Four particles with a linear potential in two dimensions: the lowest level of each permutation symmetry

Four particles of equal mass move in the two-dimensional continuum at zero total momentum, with H = Σpᵢ²/2m + Σv(rᵢⱼ) over 6 pairs and v(r) = r. Units are ħ = m = 1. Functions of their positions are sorted by Young diagrams, from the symmetric [4] to the antisymmetric [1,1,1,1]. Bound the bottom E of the spectrum for each diagram. Which orderings follow?

Bounds and ranges are rounded outwards (lower ends down, upper ends up); error margins can move even an exact value by one in its last digit. Gaps come from the printed numbers.

Pairs. At zero total momentum H is the sum over pairs of ap² + v with a = 2/4 (Hall–Post), so an even pair is above that operator's lowest even level, and an odd pair above its lowest odd one. These are at least 1.378 and 2.279. On average, even pairs outnumber odd ones by the diagram's content, Σ(column − row).
Stars. H is also half the sum, over each choice of a central particle, of the others moving independently around it in ap² + v with a = 1/3 (Lévy-Leblond). They must fill its levels as if each column of the diagram were one kind of fermion. Let Fₙ be the sum of the lowest n states; labels such as 1p count the levels within a partial wave. A column of length n then contributes [(4 − n)Fₙ + nFₙ₋₁]/2. The lowest states are at or above 1.204 (1s) and 1.991 (1p ×2).
diagram | content | even, odd pairs | pairs: E ≥
[4] | 6 | 6, 0 | 8.26
[3,1] | 2 | 4, 2 | 10.07
[2,2] | 0 | 3, 3 | 10.97
[2,1,1] | −2 | 2, 4 | 11.87
[1,1,1,1] | −6 | 0, 6 | 13.67
Stars beat pairs for none of these; for [1,1,1,1] they give 2 F₃ ≥ 10.37.

Upper bounds come from one determinant for each column, a product that has exactly that symmetry because the columns fill nested sets of oscillator orbitals, the lowest being exp(−r²/2s), filled in the order x, y, xx, xy, …. With Q quanta, their internal kinetic energy is (Q + 3)/2s, and their potential energy is a sum of Talmi integrals Iₖ, the means of v in the densities r²ᵏ exp(−r²/2s). As v is concave in r², any tangent α + λr² lies above it, and that solvable problem bounds E from the same side (envelope theory). The gap to the best lower bound is relative to the trial state's kinetic energy.
diagram | Q | ⟨V⟩ | s | E ≤ | envelope: E ≤ | gap
[4] | 0 | 6I₀ | 0.542 | 8.31 | 9.01 | 1.8%
[3,1] | 1 | 4I₀ + 2I₁ | 0.592 | 10.13 | 10.91 | 1.8%
[2,2] | 2 | (11/4)I₀ + (5/2)I₁ + (3/4)I₂ | 0.634 | 11.84 | 12.66 | 22%
[2,1,1] | 2 | 2I₀ + 4I₁ | 0.629 | 11.93 | 12.66 | 1.5%
[1,1,1,1] | 4 | (25/4)I₁ − (5/2)I₂ + (9/4)I₃ | 0.696 | 15.08 | 15.84 | 28%

What follows. The bounds order 10 of the 10 pairs of diagrams, through chains of these steps: [4] is below [3,1]; [3,1] is below [2,2]; [2,2] is below [2,1,1]; [2,1,1] is below [1,1,1,1]. The step from [4] to [3,1] costs between 1.76 and 1.87.